A renormalized lower bound for a spin-½ chain with XX, XZ and ZZ terms

Each site n ∈ ℤ has a spin ½, with Pauli matrices Xₙ, Yₙ, Zₙ, and

H = Σₙ [−XₙXₙ₊₁ + 0.5 XₙZₙ₊₁ + ZₙZₙ₊₁].

Bound the ground-state energy per site, e, by consistent marginals that a matrix-product tensor compresses.

Bounds are rounded outwards (lower ones down, upper ones up). Gaps come from the printed numbers.

Take the matrix-product state with A(↑) = [[6, 3], [−3, −2]] and A(↓) = [[−5, 3], [−3, 1]]. On the entries 11, 12, 22 of a symmetric M, its transfer map M → ΣAMAᵀ is [[61, 6, 18], [−3, −35, −3], [18, 6, 5]], with leading eigenvalue 66.01. Contracting with the left and right fixed points [[0.774, 0.030], [0.030, 0.226]] and [[0.774, −0.030], [−0.030, 0.226]] (shown rounded) gives ⟨XₙXₙ₊₁⟩ = 0.6937, ⟨XₙZₙ₊₁⟩ = −0.1551 and ⟨ZₙZₙ₊₁⟩ = −0.5150, so e ≤ −1.2862. Bond dimension χ = 48 gives e ≤ −1.3124. The best product state found has −1.0308, which puts the correlation energy at about 0.2816. Gaps to −1.3124, in brackets below, are fractions of that.

Minimizing the energy over density matrices of a window whose left and right marginals agree gives e ≥ −2.062 on 2 sites (266%), −1.458 on 3 (52%), −1.458 on 4 (52%), −1.375 on 5 (22%), −1.375 on 6 (22%) and −1.347 on 7 (12%), the last in 3 s.

Beyond six sites, keep only ω = (1⊗W⊗1)ρ(1⊗W⊗1)ᵀ, of side 4χ², where W sends the inner spins to the product of their matrices: ↑↑ → [[27, 12], [−12, −5]], ↑↓ → [[−39, 21], [21, −11]], ↓↑ → [[−39, −21], [−21, −11]], ↓↓ → [[16, −12], [12, −8]], and so on. If R and L multiply in one more spin's matrix on the right and on the left, the next length's ω′ ⪰ 0 has tr_right ω′ = (1⊗R)ω(1⊗R)ᵀ and tr_left ω′ = (L⊗1)ω(L⊗1)ᵀ. The true state meets all these conditions whatever the tensor, so each entry below is a lower bound on e. A column ends when it stalls, closes the gap or reaches a preset length.

sites | side of ρ | the tensor above | a χ = 3 tensor with energy −1.3042 | a χ = 4 tensor with energy −1.3088
8 | 256 | −1.347 (12%), 0.3 s | −1.347 (12%), 0.8 s | −1.347 (12%), 4 s
12 | 4096 | −1.338 (9.1%), 0.5 s | −1.329 (5.9%), 2 s | −1.328 (5.5%), 15 s
16 | 65536 | −1.337 (8.7%), 0.8 s | −1.324 (4.1%), 3 s | −1.3216 (3.3%), 30 s
24 | 2²⁴ | −1.336 (8.4%), 1 s | −1.3208 (3.0%), 4 s | −1.3181 (2.0%), 40 s
32 | 2³² | not run | −1.3204 (2.8%), 9 s | not run

Compression leaves a gap of 0.0057 at best in this table, 6.1 times smaller than the 0.0346 of seven full sites. A random χ = 2 tensor gives −1.355 (15%) on 12 sites. Altogether −1.3181 ≤ e ≤ −1.3124. The lower bound comes from the table's entry for 24 sites and χ = 4, and the upper from the state with χ = 48, by separate certificates that are not printed.

uncertified mean | optimum on 24 sites, χ = 4 | a trial state of large χ
XₙXₙ₊₁ | 0.6156 | 0.6176
XₙZₙ₊₁ | −0.1551 | −0.1544
ZₙZₙ₊₁ | −0.6249 | −0.6176